A four-state model of the double occupancy of H in arsine, bounded by hand

Arsine, AsH₃, has three equal bonds from As, spaced evenly about the z axis at the polar angle ∠HAsz, one of them in the yz plane. It has As–H = 1.53 Å and ∠HAsz = 56°. Take the Coulomb Hamiltonian Ĥ of 8 electrons (28 more are frozen) in 7 orbitals: 7a₁² 5e⁴ 8a₁² of Hartree–Fock (RHF) in cc-pVDZ, and the 3 virtual combinations closest to the STO-3G space. A is the double occupancy of H, n↑n↓ in its atomic 1s orbital, averaged over the 3 such atoms. Atomic orbitals are the valence STO-3G functions, projected on the active orbitals and Löwdin-orthogonalized.

Keep only the RHF determinant Φ and the normalized parts 5e² → 6e² of ĤΦ, 5e → 6e of AΦ and 8a₁² → 6e² of ĤΦ. In that order, rounding defines a finite model. With rows separated by semicolons, the energy above Φ's, in 0.01 Eh, is
H = [0, 13, 0, 6; 13, 108, −5, 3; 0, −5, 62, −1; 6, 3, −1, 93],
and A = 0.2921 + 0.01B, with
B = [0, 7, 18, 1; 7, −4, 14, 1; 18, 14, 3, −1; 1, 1, −1, 12].
Enclose ⟨B⟩ in the lowest eigenvector ψ of H, whose eigenvalue is E₀. Bounds are rounded outwards.

The bounds on s² and 2sΔ, and the second proof's energy U, are rounded up before they are used. Widths and the percentage come from the printed numbers.

Without its first row and column, H has Gershgorin discs that start at 108 − 5 − 3 = 100, 62 − 5 − 1 = 56 and 93 − 3 − 1 = 89. By interlacing, its second eigenvalue is at least β = 56. The discs of B give −30 ≤ B ≤ 36. A trial vector with mean energy U and variance σ² is within an angle of ψ whose sine s obeys s² ≤ σ²/(σ² + (β − U)²). If B has mean b and variance Δ² in it, splitting ψ along and across it gives b − 2sΔ − s²(b + 30) ≤ ⟨B⟩ ≤ b + 2sΔ + s²(36 − b).

Φ itself has U = b = 0, σ² = 13² + 6² = 205 and Δ² = 7² + 18² + 1² = 374. So s² ≤ 205/(205 + 56²) ≈ 0.0614, 2sΔ ≤ 9.59, and ⟨B⟩ lies in [−12, 12].

First-order perturbation theory gives (1, −13/108, 0/62, −6/93), and 20 times that rounds to v = (20, −2, 0, −1). Then v·v = 405, Hv = (−32, 41, 11, 21) and Bv = (−15, 147, 333, 6), so U = −743/405 ≈ −1.83457, σ² = 3267/405 − U² ≈ 4.7010, b = −600/405 ≈ −1.481 and Δ² = 132759/405 − b² ≈ 325.6. So s² ≤ 4.7010/(4.7010 + 57.835²) ≈ 0.00141, 2sΔ ≤ 1.36, and ⟨B⟩ lies in [−2.9, 0.0].

Correcting each entry but the first by its residual over H_ii − U gives (20, −2 − 37.3/109.8, −11/63.8, −1 − 19.2/94.8), and 5 times that rounds to v = (100, −12, −1, −6). Then v·v = 10181, Hv = (−192, −9, 4, 7) and Bv = (−108, 728, 1635, 17), so U = −19138/10181 ≈ −1.879776, σ² = 37010/10181 − U² ≈ 0.10164, b = −21273/10181 ≈ −2.089 and Δ² = 3215162/10181 − b² ≈ 311.4. So s² ≤ 0.10164/(0.10164 + 57.88²) ≈ 3.04×10⁻⁵, 2sΔ ≤ 0.195, and ⟨B⟩ lies in [−2.29, −1.89].

A second proof needs no gap. If H + λB − L is positive, its mean in ψ gives λ⟨B⟩ ≥ L − E₀ ≥ L − U, with U = −1.87977 from the last v. Each L is just under the lowest eigenvalue of H + λB, found numerically, at the best of 12 round λ of each sign. For λ = 0.01 and L = −1.90169 that matrix is [1.90169, 13.07, 0.18, 6.01; 13.07, 109.86169, −4.86, 3.01; 0.18, −4.86, 63.93169, −1.01; 6.01, 3.01, −1.01, 95.02169]. Eliminating from the last row up, exactly but shown rounded, leaves [1.521565, 12.879621, 0.243881; 12.879621, 109.766342, −4.828006; 0.243881, −4.828006, 63.920955], then [1.520635, 12.898042; 12.898042, 109.401679], and finally 1.520635 − 12.898042²/109.401679 ≈ 5×10⁻⁶. All pivots are positive, so ⟨B⟩ ≥ (−1.90169 + 1.87977)/0.01 = −2.192.

For λ = −0.01 and L = −1.86063 that matrix is [1.86063, 12.93, −0.18, 5.99; 12.93, 109.90063, −5.14, 2.99; −0.18, −5.14, 63.83063, −0.99; 5.99, 2.99, −0.99, 94.74063]. Eliminating from the last row up, exactly but shown rounded, leaves [1.481911, 12.740957, −0.117407; 12.740957, 109.806266, −5.108756; −0.117407, −5.108756, 63.820285], then [1.481695, 12.731558; 12.731558, 109.397315], and finally 1.481695 − 12.731558²/109.397315 ≈ 8×10⁻⁶. All pivots are positive, so ⟨B⟩ ≤ (−1.86063 + 1.87977)/(−0.01) = −1.914.

The second proof's interval is 1.4 times narrower than the first proof's best. Together they put ⟨B⟩ in [−2.192, −1.914], and this model's ⟨A⟩ in [0.27018, 0.27296]. Diagonalization (uncertified) gives E₀ = −1.88068, a second eigenvalue of 61.5 against β = 56, and ⟨B⟩ = −2.053, of whose size the width is 14%. With all ¹A′ states of these orbitals, ⟨A⟩ would be 0.237; the bounds cover neither the truncation nor the rounding.